Temple and Schur bounds for Cu₃Mn₃ as a triangle with a dangling site on each vertex

Sites 1, 2, 3 are Cu²⁺ (s = 1/2); sites 4, 5, 6 are Mn²⁺ (s = 5/2). H = Σ J Sᵢ·Sⱼ over 6 bonds (model values, cm⁻¹):
J = 20 on 1–2, 1–3, 1–4, 2–3, 2–5, 3–6
Bound E(S), the lowest energy of total spin S, and find the ground state's spin.

Bounds are rounded outwards (lower ones down, upper ones up), and the squared elements w and the terms of Schur's sum are rounded up. Errors and differences come from the printed numbers.

With S(…) summing spins, H is H₀ = 20 S₁·S₄ + 20 S₃·S₆ + 20 S₂·S₅ plus V = 20 S₁·S₂ + 20 S₁·S₃ + 20 S₂·S₃. If S(1,4), S(3,6), S(1,3,4,6) and S(2,5) have spins a, b, c and d, H₀ has Kambe's levels ε = 10 a(a+1) + 10 b(b+1) + 10 d(d+1) − 285. Piece by piece,
  10 S(1,2,3)² ≥ 10×(1/2)×(3/2) = 7.5
Subtract the squares' s(s+1) terms, 30×0.75 = 22.5. So V ≥ 7.5 − 22.5 = −15.

By Weyl, a sector's nth level is at least its nth ε − 15; ρ is this bound for n = 2. Its first Kambe state has ⟨H⟩ = η ≥ E, where each bond of V adds J × projection factors × the dot product of the groups it joins. V's squared elements w to other states follow from 6j symbols, and only nonzero ones are listed. Temple gives E ≥ η − Σw/(ρ − η) if η < ρ. The Schur complement gives E ≥ L if L < ρ and Σ w/(ε − 15 − L) ≤ η − L.

S = 0, 8 multiplets: (a, b, c, d) = (2, 2, 2, 2) at ε = −105, (2, 3, 2, 2) at −45, (3, 2, 2, 2) at −45, (2, 2, 3, 3) at −45, …
  η = −105 + 20×(−1/12)×(−1/6)×(−6) + 20×(−1/6)×(−1/6)×(−3) + 20×(−1/6)×(−1/12)×(−6) = −110, and ρ = −60.
  To (3, 3, 2, 2) at 15: w = 20²×1/6 < 66.667
  To (2, 3, 3, 3) at 15: w = 20²×1/6 < 66.667
  To (3, 2, 3, 3) at 15: w = 20²×1/6 < 66.667
  Temple: E ≥ −110 − 200.001/50 ≥ −114.01.
  Schur: L = −111.79 works, as 66.667/111.79 + 66.667/111.79 + 66.667/111.79 ≤ 0.5964 + 0.5964 + 0.5964 = 1.7892 ≤ 1.79.

S = 1, 24 multiplets: (a, b, c, d) = (2, 2, 1, 2) at ε = −105, (2, 2, 2, 2) at −105, (2, 2, 3, 2) at −105, (2, 3, 1, 2) at −45, …
  η = −105 + 20×(−1/12)×(−1/6)×(−3) + 20×(−1/6)×(−1/6)×(−5) + 20×(−1/6)×(−1/12)×(−3) = −985/9, between −109.445 and −109.444. The lowest ε is degenerate, so Weyl's E ≥ −120 stands.

S = 2, 37 multiplets: (a, b, c, d) = (2, 2, 0, 2) at ε = −105, (2, 2, 1, 2) at −105, (2, 2, 2, 2) at −105, (2, 2, 3, 2) at −105, …
  η = −105 + 0 + 20×(−1/6)×(−1/6)×(−6) + 0 = −325/3, between −108.334 and −108.333. The lowest ε is degenerate, so Weyl's E ≥ −120 stands.

S = 3, 41 multiplets: (a, b, c, d) = (2, 2, 1, 2) at ε = −105, (2, 2, 2, 2) at −105, (2, 2, 3, 2) at −105, (2, 2, 4, 2) at −105, …
  η = −105 + 20×(−1/12)×(−1/6)×2 + 20×(−1/6)×(−1/6)×(−5) + 20×(−1/6)×(−1/12)×2 = −320/3, between −106.667 and −106.666. The lowest ε is degenerate, so Weyl's E ≥ −120 stands.

Diagonalization certifies −111.52068 ≤ E(0) ≤ −111.52067. Errors from that upper end, relative to η − E ≈ −110 + 111.52067 = 1.52067, with Schur and Ritz keeping the lowest Kambe states exactly:
  Weyl: ≥ −120 (558%)
  Temple: ≥ −114.01 (164%)
  1 to 4 states: ≥ −111.79 (18%), ≤ −110 (100%)
  7 states: ≥ −111.52068 (<0.01%), ≤ −111.52067 (<0.01%)
Second-order perturbation theory, −110 − 66.667/120 − 66.667/120 − 66.667/120 ≈ −111.67, is too low by 9.8% of η − E.

For other spins Weyl gives E(4) ≥ −120 from (2, 2, 2, 2), E(5) ≥ −120 from (2, 2, 3, 2), E(6) ≥ −120 from (2, 2, 4, 2), E(7) ≥ −60 from (2, 2, 4, 3), and no less for the rest. Schur improves that to E(6) ≥ −101.93. That leaves S = 0, 1, 2, 3, 4 and 5 open. With every sector diagonalized, E(0) ≤ −111.52067 and any other spin has E ≥ −111.091, so 0 is lowest, by at least 0.42967 cm⁻¹.